H in a magnetic field of 1.5 and in a tube of radius 4: a moment bootstrap for the energy, and which identities to add

An electron moves at distance r from a charge 1 fixed at the origin, and at distance ρ from the z axis. A magnetic field of strength 1.5 is parallel to z. In the symmetric gauge, and with spin left out, it adds 1.5²/8 times the squared distance from the axis. A hard wall confines it to ρ ≤ 4. E is the lowest level with angular momentum 0 about the z axis. In atomic units
  H = −∇²/2 + V, with V = 9ρ²/32 − 1/r.
A large variational calculation gives E ≈ −0.185346 (computed). The task is to prove a lower bound without a basis set.

The configurations are 0 ≤ ρ ≤ r with ρ ≤ 4. The lowest state is unique and has no nodes, so it is a function of r and ρ. With Δ = ∇²,
  |∇r|² = 1, |∇ρ|² = 1, ∇r·∇ρ = ρ/r, Δr = 2/r, Δρ = 1/ρ.

Let ψ be the lowest state, ⟨X⟩ the mean of X with weight |ψ|², and g = ∇ ln ψ. For any function f, ⟨f(H − E)⟩ = 0, which after integrating by parts reads
  ⟨f|g|²/2 + f(V − E) − Δf/4⟩ = 0.
For any vector field Y, integrating by parts gives
  ⟨Y·g + div Y/2⟩ = 0,
where div(h∇v) = ∇h·∇v + hΔv. Here Y and ∇f must stay bounded near the charges, have no jumps, and grow at most like a power, so that no boundary term is left. The bootstrap keeps a few of these identities, forgets that they come from a wave function, and allows any probability distribution of the configuration and of g that satisfies them. The bound is the lowest energy of any allowed distribution. An identity that this distribution already satisfies can't improve it alone. One that it violates may not either, if other distributions tie with it. To prove a bound, add the identities with multipliers, so that f and Y become sums. Completing the square in g gives
  ⟨f(V − E) − Δf/4 + div Y/2 − |Y|²/(2f)⟩ ≤ 0, provided that f ≥ 0.
So if the function in these brackets is nowhere negative with E₀ in place of E, then (E − E₀)⟨f⟩ ≥ 0, and E ≥ E₀. “Proved” means that this was verified rigorously for all configurations by Bernstein subdivision. Proved bounds are rounded down, and the gaps and their percentages come from the bounds and E as printed. Limits are for ε → 0⁺, and a vanishing probability can still add to a mean that is large there. The distributions are rounded, so they meet even the kept identities only to within about 3% of their terms.

Each round scans a list of 16 simple identities for single additions, taking each f with its matching Y. It also looks for groups, by adding all the identities up to some degree and, if they gain, dropping the least useful in turn. It sets aside additions that gain too little, are numerically doubtful, or would bring more than 6 new identities or 17 in all. Of the rest it keeps the one with the largest estimate of ln(old gap/new gap)/(n + 1), even if another has a better bound. Here n is the number of identities added, and the gap is to the computed E. Any other additions shown are picked afterwards, and only if their bounds are worse and don't nearly tie. The tests on the distributions also come afterwards, and play no part in the choice.

Start with (1) and (2):
  (1) f = 1: ⟨|g|²⟩/2 + 9⟨ρ²⟩/32 − ⟨1/r⟩ − E = 0.
  (2) Y = ∇r: ⟨∇r·g⟩ + ⟨1/r⟩ = 0.
With f = 1 and Y = ∇r, E ≥ −0.5 is proved, which leaves a gap of 0.31 to the computed E.
The allowed distribution with the lowest energy is about this one (computed), which no wave function has:
  probability 0.5 at r = 1/ε, ρ = 0 (far away, along the axis), with g = −∇r
  probability 0.5 at r = 0.5, ρ = 0 (along the axis), with g = −∇r

Round 1. Some of the candidate identities, tested on this distribution with E = −0.5:
  (3) f = r²: ⟨r²|g|²⟩/2 − 3/2 − ⟨r⟩ + 9⟨r²ρ²⟩/32 − E⟨r²⟩ = 0.
    Here the left side tends to +∞.
  (4) Y = r²∇r: ⟨r²∇r·g⟩ + 2⟨r⟩ = 0.
    Here the left side tends to −∞.
  (5) Y = ρ∇ρ: ⟨ρ∇ρ·g⟩ + 1 = 0.
    Here the left side is 0 + 1.00 ≈ 1.00.
Adding identities to those kept so far would give (computed):
  (3) and (4): no gain (meaning under about 1% of what is left to gain)
  (5): E ≥ −0.29
Keep (5). With f = 1 and Y = 1.04∇r + 0.3ρ∇ρ, E ≥ −0.29 is proved, which leaves a gap of 0.10.
The allowed distribution with the lowest energy is about this one (computed), which no wave function has:
  probability 1 at r = 0.786, ρ = 0.786 (perpendicular to the axis), with g = −1.04∇r − 0.24∇ρ

Round 2. Some of the candidate identities, tested on this distribution with E = −0.29:
  (3) as above.
    Here the left side is 0.51 − 1.50 − 0.79 + 0.11 + 0.18 ≈ −1.49.
  (4) as above.
    Here the left side is −0.79 + 1.57 ≈ 0.78.
  (6) f = r: ⟨r|g|²⟩/2 − ⟨1/r⟩/2 − 1 + 9⟨rρ²⟩/32 − E⟨r⟩ = 0.
    Here the left side is 0.64 − 0.64 − 1.00 + 0.14 + 0.23 ≈ −0.63.
  (7) Y = r∇r: ⟨r∇r·g⟩ + 3/2 = 0.
    Here the left side is −1.01 + 1.50 ≈ 0.49.
  (8) f = ρ²: ⟨ρ²|g|²⟩/2 − 1 − ⟨ρ²/r⟩ + 9⟨ρ⁴⟩/32 − E⟨ρ²⟩ = 0.
    Here the left side is 0.51 − 1.00 − 0.79 + 0.11 + 0.18 ≈ −0.99.
  (9) Y = ρ²∇r: ⟨ρ²∇r·g⟩ + 2⟨ρ²/r⟩ = 0.
    Here the left side is −0.79 + 1.57 ≈ 0.78.
  (10) f = r³: ⟨r³|g|²⟩/2 − 3⟨r⟩ − ⟨r²⟩ + 9⟨r³ρ²⟩/32 − E⟨r³⟩ = 0.
    Here the left side is 0.40 − 2.36 − 0.62 + 0.08 + 0.14 ≈ −2.36.
  (11) Y = r³∇r: ⟨r³∇r·g⟩ + 5⟨r²⟩/2 = 0.
    Here the left side is −0.62 + 1.54 ≈ 0.92.
Adding identities to those kept so far would give (computed):
  (3) and (4): no gain
  (6) and (7): no gain
  (8) and (9): E ≥ −0.198
  (10) and (11): no gain
Keep (8) and (9). Leaving one of them out would give, for example (computed):
  (9) alone: E ≥ −0.233
  (8) alone: E ≥ −0.266
With f = 1 + 0.05ρ² and Y = (1.001 + 0.19ρ²)∇r + 0.353ρ∇ρ, E ≥ −0.1981 is proved, which leaves a gap of 0.013.
The allowed distribution with the lowest energy is about this one (computed), which no wave function has:
  probability 0.41 at r = 0.38, ρ = 0.38 (perpendicular to the axis), with g = −1.02∇r − 0.13∇ρ
  probability 0.33 at r = 1.45, ρ = 1.45 (perpendicular to the axis), with g = −1.27∇r − 0.463∇ρ
  probability 0.26 at r = 1/ε, ρ = 0 (far away, along the axis), with g = −∇r

Round 3. Some of the candidate identities, tested on this distribution with E = −0.1981:
  (6) as above.
    Here the left side tends to +∞.
  (7) as above.
    Here the left side tends to −∞.
  (10) as above.
    Here the left side tends to +∞.
  (11) as above.
    Here the left side tends to −∞.
  (3) as above.
    Here the left side tends to +∞.
  (4) as above.
    Here the left side tends to −∞.
  (12) Y = ρ³∇ρ: ⟨ρ³∇ρ·g⟩ + 2⟨ρ²⟩ = 0.
    Here the left side is −1.77 + 1.51 ≈ −0.26.
Adding identities to those kept so far would give (computed):
  (6) and (7): E ≥ −0.1977
  (10) and (11): no gain
  (3) and (4): no gain
  (12): E ≥ −0.1924
Keep (12). With f = 1 + 0.015ρ² and Y = (1.0001 + 0.165ρ²)∇r + (0.3227ρ − 0.023ρ³)∇ρ, E ≥ −0.1926 is proved, which leaves a gap of 0.0073.

Round 4. Some of the candidate identities:
  (13) f = rρ²: ⟨rρ²|g|²⟩/2 − ⟨r⟩ − 3⟨ρ²/r⟩/2 − ⟨ρ²⟩ + 9⟨rρ⁴⟩/32 − E⟨rρ²⟩ = 0.
  (14) Y = rρ²∇r: ⟨rρ²∇r·g⟩ + 5⟨ρ²⟩/2 = 0.
Adding identities to those kept so far would give (computed):
  (3) and (4): E ≥ −0.1909
  (6) and (7): E ≥ −0.1918
  (10) and (11): E ≥ −0.1900
  (13) and (14): no gain
Keep (10) and (11). Leaving one of them out would give, for example (computed):
  (10) alone: E ≥ −0.1903
With f = 1 − 0.018ρ² + 0.0007r³ and Y = (1 + 0.133ρ² + 0.0004r³)∇r + (0.2942ρ − 0.036ρ³)∇ρ, E ≥ −0.1902 is proved, which leaves a gap of 0.0049.

Round 5. Some of the candidate identities:
  (15) Y = rρ∇ρ: ⟨rρ∇ρ·g⟩ + ⟨r⟩ + ⟨ρ²/r⟩/2 = 0.
Adding identities to those kept so far would give (computed):
  (7): E ≥ −0.1897
  (4): no gain
  (6), (7) and (15): E ≥ −0.1871
Keep (6), (7) and (15). Leaving one of them out would give, for example (computed):
  (6) and (7) alone: E ≥ −0.1894
  (6) and (15) alone: E ≥ −0.1888
With f = 1 + 0.1043r − 0.0253ρ² + 0.0002r³ and Y = (1.05216 + 0.148r + 0.085ρ²)∇r + (0.2235ρ + 0.08rρ − 0.031ρ³)∇ρ, E ≥ −0.1871 is proved, which leaves a gap of 0.0018.
The allowed distribution with the lowest energy is about this one (computed), which no wave function has:
  probability 0.62 at r = 0.57, ρ = 0.52 (at 66° to the axis), with g = −1.1∇r − 0.13∇ρ
  probability 0.27 at r = 1.843, ρ = 1.54 (at 57° to the axis), with g = −1.35∇r − 0.404∇ρ
  probability 0.11 at r = 1.95, ρ = 0 (along the axis), with g = −1.11∇r
  probability 0.078ε³ at r = 1/ε, ρ = 0 (far away, along the axis), with g = 0
  probability 0.03ε at r = ε, ρ = 0 (at the origin, along the axis), with g = −1.05∇r

Round 6. Some of the candidate identities, tested on this distribution with E = −0.1871:
  (14) as above.
    Here the left side is −2.11 + 2.02 ≈ −0.09.
  (4) as above.
    Here the left side is −2.26 + 2.13 ≈ −0.13.
  (13) as above.
    Here the left side is 1.78 − 1.07 − 0.96 − 0.81 + 0.79 + 0.24 ≈ −0.03.
Adding identities to those kept so far would give (computed):
  (4): E ≥ −0.18698
  (13) and (14): E ≥ −0.18588
Keep (13) and (14). Leaving one of them out would give, for example (computed):
  (14) alone: E ≥ −0.18624
  (13) alone: no gain
With f = 1 + 0.035r − 0.01194ρ² + 0.0007r³ − 0.0044rρ² and Y = (1.01856 + 0.109r + 0.0637ρ² + 0.00024r³ − 0.023rρ²)∇r + (0.188ρ + 0.09rρ − 0.0157ρ³)∇ρ, E ≥ −0.1859 is proved, which leaves a gap of 0.00055.
The allowed distribution with the lowest energy is about this one (computed), which no wave function has:
  probability 0.4956 at r = 0.53, ρ = 0.49 (at 68° to the axis), with g = −1.07∇r − 0.11∇ρ
  probability 0.34 at r = 1.683, ρ = 1.44 (at 59° to the axis), with g = −1.23∇r − 0.432∇ρ
  probability 0.093 at r = 2.1, ρ = 0 (along the axis), with g = −1.16∇r
  probability 0.071 at r = 0.6, ρ = 0 (along the axis), with g = −1.06∇r
  probability 0.0004 at r = 5.2, ρ = 4 (at the wall, at 50° to the axis), with g = −∇r − 2.24∇ρ

Round 7. Some of the candidate identities, tested on this distribution with E = −0.1859:
  (4) as above.
    Here the left side is −2.24 + 2.15 ≈ −0.09.
  (3) as above.
    Here the left side is 1.69 − 1.50 − 1.07 + 0.62 + 0.29 ≈ 0.03.
  (16) Y = r²ρ∇ρ: ⟨r²ρ∇ρ·g⟩ + ⟨r²⟩ + ⟨ρ²⟩ = 0.
    Here the left side is −2.26 + 1.55 + 0.83 ≈ 0.12.
Adding identities to those kept so far would give (computed):
  (3) and (4): E ≥ −0.18565
  (16): E ≥ −0.18575
Keep (3) and (4). Leaving one of them out would give, for example (computed):
  (4) alone: E ≥ −0.18576
  (3) alone: E ≥ −0.18581
With f = 1 + 0.0525r − 0.0073r² − 0.01523ρ² + 0.00148r³ − 0.004rρ² and Y = (1.02629 + 0.125r − 0.006r² + 0.0578ρ² + 0.0009r³ − 0.025rρ²)∇r + (0.17944ρ + 0.097rρ − 0.0152ρ³)∇ρ, E ≥ −0.18567 is proved, which leaves a gap of 0.00032.
One more round was tried, but did not end in a better proved bound.

With 15 identities, the gap is 0.10% of the first one.